Is the ground state in a magnetic field rotationally symmetric?

(a) A particle in the plane has H = −∇² − BL + B²r²/4 + v, with L its angular momentum, B = 2 and v = r⁴/2 − 16r². Let E(m) be its lowest energy with L = m. Without a field the ground state has m = 0. Prove or refute that it still has.
(b) As in (a), with B = 3.
(c) As in (a), with B = 10.

Bounds are rounded outwards (lower ones down, upper ones up). Differences and percentages come from the rounded numbers as printed.

(a) For ψ = rᵐe^(imθ)f(r) with m ≥ 0, f is a radial function in 2m + 2 dimensions with V = v + B²r²/4 − mB, and E(−m) = E(m) + 2mB.

For m = 5, V = r⁴/2 − 15r² − 10. Take f = φ = r^(104/3) e^(−4r²/3), so that f′/φ = 104/(3r) − 8r/3. Averaging over the normalized φ², ⟨rⁿ⁺²⟩/⟨rⁿ⟩ = (3n + 244)/16, so ⟨1/r²⟩ = 8/119, ⟨r²⟩ = 61/4 and ⟨r⁴⟩ = 7625/32. Then
  kinetic = ⟨64r²/9 − 1664/9 + 10816/(9r²)⟩ = 976/9 − 1664/9 + 86528/1071 = 1552/357
  potential = ⟨r⁴/2 − 15r² − 10⟩ = 7625/64 − 915/4 − 10 = −7655/64
and E(5) ≤ 1552/357 − 7655/64 < −115.26.

For m = 0, V = r⁴/2 − 15r². For real W(r), integrating ‖ψ′ + Wψ‖² by parts gives H = A†A + U, with A = d/dr + W and U = V + div W − W², where div W = W′ + W/r (it is enough to treat ψ that vanish near r = 0). As A†A ≥ 0, E(0) ≥ inf U, and a number lies under U if the difference can be written with no negative term. With W = ar², U = (1/2 − a²)r⁴ − 15r² + 3ar, and inf U is largest near a = 0.0258. For W = r²/30,
  div W = r/10 and W² = r⁴/900
  U = 449r⁴/900 − 15r² + r/10
  U + 225/2 = 449r⁴/900 − 15r² + r/10 + 225/2 = (r − 31/8)²(449r²/900 + 13919r/3600 + 71707/9600) + (1/256)(r − 9)² + 583r/230400 + 15173/614400 ≥ 0
so E(0) ≥ −225/2 = −112.5.

So the claim is false. Uncertified, the levels for m = 0 to 5 are −107.074, −109.005, −110.797, −112.451, −113.969 and −115.350. The proved E(0) − E(5) ≥ −112.5 + 115.26 = 2.76 is 33% of the numerical difference.

(b) For m = 5, V = r⁴/2 − 55r²/4 − 15. Take f = φ = r³⁰ e^(−4r²/3), so that f′/φ = 30/r − 8r/3. Averaging over the normalized φ², ⟨rⁿ⁺²⟩/⟨rⁿ⟩ = 3(n + 72)/16, so ⟨1/r²⟩ = 8/105, ⟨r²⟩ = 27/2 and ⟨r⁴⟩ = 2997/16. Then
  kinetic = ⟨64r²/9 − 160 + 900/r²⟩ = 96 − 160 + 480/7 = 32/7
  potential = ⟨r⁴/2 − 55r²/4 − 15⟩ = 2997/32 − 1485/8 − 15 = −3423/32
and E(5) ≤ 32/7 − 3423/32 = −22937/224 < −102.39.

For m = 0, V = r⁴/2 − 55r²/4. With W = ar², U = (1/2 − a²)r⁴ − 55r²/4 + 3ar, and inf U is largest near a = 0.0294. For W = r²/10,
  div W = 3r/10 and W² = r⁴/100
  U = 49r⁴/100 − 55r²/4 + 3r/10
  U + 96 = 49r⁴/100 − 55r²/4 + 3r/10 + 96 = (r − 15/4)²(49r²/100 + 147r/40 + 435/64) + (1/8)(r − 129/80)² + 4809/51200 ≥ 0
so E(0) ≥ −96.

So the claim is false. Uncertified, the levels for m = 0 to 5 are −89.343, −92.267, −95.039, −97.661, −100.132 and −102.454. The proved E(0) − E(5) ≥ −96 + 102.39 = 6.39 is 49% of the numerical difference.

(c) For m = 5, V = r⁴/2 + 9r² − 50. The state f = e^(−ar²/2) has ⟨rⁿ⁺²⟩/⟨rⁿ⟩ = (n + 12)/(2a), and kinetic energy 6a. So ⟨H⟩ = 6a + 21/a² + 54/a − 50, which has a minimum near a = 3.33, and a = 3 gives E(5) ≤ 18 + 7/3 + 18 − 50 = −35/3 < −11.66.

For m = 0, V = r⁴/2 + 9r². With W = ar, U = r⁴/2 + (9 − a²)r² + 2a, and inf U is largest near a = 3.05. For W = 49r/16,
  div W = 49/8 and W² = 2401r²/256
  U = r⁴/2 − 97r²/256 + 49/8
  U − 1209/200 = r⁴/2 − 97r²/256 + 2/25 = (1/2)(r² − 2/5)² + 27r²/1280 ≥ 0
so E(0) ≥ 1209/200 > 6.04.

So the claim is false. Uncertified, the levels for m = 0 to 5 are 6.107, 2.315, −1.379, −4.980, −8.491 and −11.916. The proved E(0) − E(5) ≥ 6.04 + 11.66 = 17.7 is 98% of the numerical difference.